Positive operators on two qubits: is AB + BA ≥ 0?

X, Y, Z are Pauli matrices, and a string is a product of them. Show that A and B are nonnegative, and decide whether AB + BA ≥ 0, as it would be for numbers.
  (a) A = 6 + Z₂ − X₁Z₂ − 3Z₁Z₂; B = 8 − 4Z₁ + 4Z₁Z₂
  (b) A = 5 − Z₂ + 2X₁Z₂ + Z₁Z₂; B = 3 − Z₁ − Z₁Z₂
  (c) A = 6 + Z₂ − 4X₁Z₂ + Z₁Z₂; B = 5 + Z₁ − 4Z₁Z₂
  (d) A = 6 + 4Z₂ − X₁Z₂ + Z₁Z₂; B = 4 + Z₁ − 3Z₁Z₂

Bounds are rounded outwards (lower ones down, upper ones up).

(a) A sum Σ aP of mutually anticommuting strings squares to Σ a², so it is at least −√(Σ a²). Splitting the terms into such groups,
  −X₁Z₂ − 3Z₁Z₂ ≥ −√(1 + 9) = −√10
  Z₂ ≥ −1
and A ≥ 5 − √10 ≥ 1.83. Likewise
  −4Z₁ + 4Z₁Z₂ ≥ −8 (term by term)
and B ≥ 0. If A and B commuted, that would settle it. But AB − BA = −8iY₁Z₂ + 8iY₁.

Anticommuting pairs drop out of the symmetric product: AB + BA = 72 − 8Z₁Z₂ − 40Z₁ + 40Z₂ − 16X₁Z₂. The question is whether M = AB + BA = 72 + 8H is nonnegative, where H = −Z₁Z₂ − 5Z₁ + 5Z₂ − 2X₁Z₂.

Take the state (unnormalized, with Z = 1 on ↑):
  4|↑↓⟩ − |↓↓⟩ on sites 1 and 2, with ⟨Z₁⟩ = 15/17, ⟨Z₂⟩ = −1, ⟨X₁Z₂⟩ = 8/17, ⟨Z₁Z₂⟩ = −15/17
This gives ⟨H⟩ = 15/17 − 5·(15/17) + 5·(−1) − 2·(8/17) = −161/17 ≤ −9.4705. Then ⟨M⟩ = 72 + 8·(−161/17) = −64/17 ≤ −3.7647, so the inequality is false. M's least eigenvalue (uncertified) is about −3.777.

(b) Grouping the terms,
  2X₁Z₂ + Z₁Z₂ ≥ −√(4 + 1) = −√5
  −Z₂ ≥ −1
and A ≥ 4 − √5 ≥ 1.76. Likewise
  −Z₁ − Z₁Z₂ ≥ −2 (term by term)
and B ≥ 1. But AB − BA = 4iY₁Z₂ + 4iY₁.

Now AB + BA = 28 − 2Z₁Z₂ − 8Z₁ − 8Z₂ + 12X₁Z₂. The question is whether M = AB + BA = 28 + 2H is nonnegative, where H = −Z₁Z₂ − 4Z₁ − 4Z₂ + 6X₁Z₂.

Grouping again,
  −4Z₁ + 6X₁Z₂ ≥ −√(16 + 36) = −2√13
  −4Z₂ − Z₁Z₂ ≥ −5 (term by term)
So M ≥ 18 − 4√13 ≥ 3.577, and here the inequality holds. M's least eigenvalue is about 4.380.

(c) Grouping the terms,
  −4X₁Z₂ + Z₁Z₂ ≥ −√(16 + 1) = −√17
  Z₂ ≥ −1
and A ≥ 5 − √17 ≥ 0.87. Likewise
  Z₁ − 4Z₁Z₂ ≥ −5 (term by term)
and B ≥ 0. But AB − BA = 8iY₁Z₂ − 32iY₁.

Now AB + BA = 52 − 36Z₁Z₂ + 4Z₁ + 12Z₂ − 40X₁Z₂. The question is whether M = AB + BA = 52 + 4H is nonnegative, where H = −9Z₁Z₂ + Z₁ + 3Z₂ − 10X₁Z₂.

Take the state:
  2|↑↓⟩ − 5|↓↓⟩ on sites 1 and 2, with ⟨Z₁⟩ = −21/29, ⟨Z₂⟩ = −1, ⟨X₁Z₂⟩ = 20/29, ⟨Z₁Z₂⟩ = 21/29
This gives ⟨H⟩ = −9·(21/29) − 21/29 + 3·(−1) − 10·(20/29) = −497/29 ≤ −17.1379. Then ⟨M⟩ = 52 + 4·(−497/29) = −480/29 ≤ −16.5517, so the inequality is false. M's least eigenvalue is about −16.569.

(d) Grouping the terms,
  −X₁Z₂ + Z₁Z₂ ≥ −√(1 + 1) = −√2
  4Z₂ ≥ −4
and A ≥ 2 − √2 ≥ 0.58. Likewise
  Z₁ − 3Z₁Z₂ ≥ −4 (term by term)
and B ≥ 0. But AB − BA = 2iY₁Z₂ − 6iY₁.

Now AB + BA = 42 − 20Z₁Z₂ − 12Z₁ + 34Z₂ − 8X₁Z₂. The question is whether M = AB + BA = 42 + 2H is nonnegative, where H = −10Z₁Z₂ − 6Z₁ + 17Z₂ − 4X₁Z₂.

Take the state:
  2|↑↓⟩ − 5|↓↓⟩ on sites 1 and 2, with ⟨Z₁⟩ = −21/29, ⟨Z₂⟩ = −1, ⟨X₁Z₂⟩ = 20/29, ⟨Z₁Z₂⟩ = 21/29
This gives ⟨H⟩ = −10·(21/29) − 6·(−21/29) + 17·(−1) − 4·(20/29) = −657/29 ≤ −22.6551. Then ⟨M⟩ = 42 + 2·(−657/29) = −96/29 ≤ −3.3103, so the inequality is false. M's least eigenvalue is about −3.314.